14 strictly correlated dipoles in a Gaussian dot with a power-law core

In the continuous plane, 14 dipoles have a density ρ that is the sum of a part ∝ (1 + r²/4)⁻⁴, holding 1.5, and a part ∝ exp(−r²/9), holding 12.5. Pairs at distance d repel with w = 1/d³. V is the least mean repulsion of any plan, a joint distribution of the 14 positions with density ρ.

Bounds on V are rounded outwards (lower ones down, upper ones up), and percentages come from the printed numbers unless stated otherwise.

A first bound uses only ∫r²ρ = 1.5·2 + 12.5·9 = 115.5. As Σ_{i<j} d² = 14Σ|r_i|² − |Σr_i|², the mean d² of the 91 pairs is at most (2/13)·115.5 ≈ 17.8, and since w is falling and convex in d², V is at least 91 times w at that d²: V ≥ 1.21.

Upper bounds. The mean number N(r) within r is 1, 2, … at r = 0.663, 0.986, 1.27, 1.53, 1.79, 2.05, 2.32, 2.59, 2.89, 3.21, 3.59, 4.07, 4.77. Cut ρ into 2800 thin annuli of equal weight, deal them into 200 equally likely configurations, optimize each one's angles and rotate it at random. Placing dipoles at N(r) = t, 1 + t, 2 + t, … for 0 < t < 1 gives V ≤ 6.591, the zigzag t, 2 − t, 2 + t, 4 − t, 4 + t, … gives 6.395, and annealing the deal gives 6.330 (13 s).

Lower bounds. Suppose w ≥ g = u(r) + u(r′) + Σ_{l≤L} K_l(r, r′) cos lθ at all radii and mutual angles θ, where each kernel K_l is positive semidefinite. Summed over all pairs and self-pairs, its term is a sum of squared multipole moments, which average at least those of ρ (zero for l > 0). So V ≥ 13∫ρu + ½∬ρρK₀ − ½Σ∫ρK_l(r, r). A semidefinite program finds g in 20 radial splines, and interval arithmetic checks it everywhere, lowering it slightly where needed. Gaps to the best plan are relative to its repulsion:
L | unknowns | V ≥ | gap | time | g at r = r′ = 2.3
0 | 210 | 2.417 | 62% | 5 s | 0.0103
1 | 420 | 4.394 | 31% | 11 s | 0.0282 + 0.0307 cos θ
2 | 630 | 5.466 | 14% | 15 s | 0.0529 + 0.0736 cos θ + 0.0310 cos 2θ
3 | 840 | 6.006 | 5.1% | 19 s | 0.0807 + 0.1208 cos θ + 0.0682 cos 2θ + 0.0248 cos 3θ
4 | 1050 | 6.205 | 2.0% | 21 s | 0.1047 + 0.1609 cos θ + 0.0987 cos 2θ + 0.0483 cos 3θ + 0.0161 cos 4θ
6 | 1470 | 6.275 | 0.87% | 27 s | 0.1230 + 0.1911 cos θ + 0.1230 cos 2θ + 0.0676 cos 3θ + 0.0298 cos 4θ + 0.0097 cos 5θ + 0.0012 cos 6θ
8 | 1890 | 6.278 | 0.82% | 44 s | 0.1224 + 0.1905 cos θ + 0.1225 cos 2θ + 0.0673 cos 3θ + 0.0295 cos 4θ + 0.0096 cos 5θ + 0.0011 cos 6θ + 0.0002 cos 7θ + 0.0001 cos 8θ
12 | 2730 | 6.281 | 0.77% | 94 s | 0.1215 + 0.1880 cos θ + 0.1195 cos 2θ + 0.0655 cos 3θ + 0.0283 cos 4θ + 0.0095 cos 5θ + 0.0011 cos 6θ + 0.0003 cos 7θ + 0.0005 cos 8θ + 0.0012 cos 9θ + 0.0007 cos 10θ + 0.0004 cos 11θ
Terms of g under 0.00005 in size are left out.

So 6.281 ≤ V ≤ 6.330. What follows is uncertified. In the best plan, multipole fluctuations account for 9% of the unrounded gap (l = 1), 9% (l = 2), 2% (l = 3), 2% (l = 4) and 4% (l = 10). The rest is any other l, w − g on the plan's pairs, and discretization.

The bound's derivative approximates the Kantorovich potential v = δV/δρ; a trap −v would balance the repulsion. The last three columns are averages over the best plan, for a dipole at r and for the count within r:
r | N(r) | ρ | v − v(6.1) | outward force | distance to nearest neighbour | count's variance
0.28 | 0.19 | 0.77 | 3.46 | 0.74 | 1.2 | 0.2
0.5 | 0.59 | 0.71 | 3.23 | 1.1 | 1.2 | 0.2
0.99 | 2.01 | 0.55 | 2.52 | 1.5 | 1.3 | 0.4
1.4 | 3.49 | 0.43 | 1.91 | 1.4 | 1.4 | 0.3
1.8 | 5.03 | 0.34 | 1.41 | 1.1 | 1.5 | 0.6
2.1 | 6.18 | 0.29 | 1.11 | 0.93 | 1.5 | 0.2
2.5 | 7.67 | 0.23 | 0.795 | 0.70 | 1.7 | 0.5
2.9 | 9.04 | 0.18 | 0.561 | 0.51 | 1.9 | 0.7
3.4 | 10.51 | 0.12 | 0.357 | 0.33 | 2.2 | 0.3
4.1 | 12.06 | 0.069 | 0.182 | 0.18 | 2.5 | 0.5
5.2 | 13.38 | 0.022 | 0.0496 | 0.078 | 3.2 | 0.4
6.1 | 13.80 | 0.0071 | 0 | 0.040 | 3.8 | 0.2

How closely the rounded series for g follow w at r = r′ = 2.3:
θ | w | L = 1 | L = 2 | L = 4 | L = 12
15° | 4.6199 | 0.0579 | 0.1508 | 0.3878 | 0.4673
30° | 0.5926 | 0.0548 | 0.1321 | 0.2853 | 0.3208
45° | 0.1833 | 0.0499 | 0.1049 | 0.1682 | 0.1744
60° | 0.0822 | 0.0436 | 0.0742 | 0.0795 | 0.0805
75° | 0.0455 | 0.0361 | 0.0451 | 0.0348 | 0.0445
90° | 0.0291 | 0.0282 | 0.0219 | 0.0221 | 0.0290
105° | 0.0206 | 0.0203 | 0.0070 | 0.0198 | 0.0205
120° | 0.0158 | 0.0129 | 0.0006 | 0.0152 | 0.0157
150° | 0.0114 | 0.0016 | 0.0047 | 0.0067 | 0.0114
180° | 0.0103 | −0.0025 | 0.0103 | 0.0103 | 0.0067

Each program's dual is a relaxed pair distribution. In any plan 14 + 2⟨Σ_{i<j} cos lθ⟩ is a mean square, but these distributions need to keep it nonnegative only for l ≤ L:
l | L = 1 | L = 2 | L = 4 | L = 12 | plan
1 | 0.1 | 0.2 | 0.2 | 0.1 | 0.3
2 | −159 | 0.5 | 1.8 | 1.9 | 1.0
3 | 49 | −141 | 0.2 | 0.8 | 2.5
4 | 171 | 65 | 9 | 7 | 8
5 | −41 | 20 | −79 | 7 | 5
6 | −116 | 128 | 75 | 4 | 5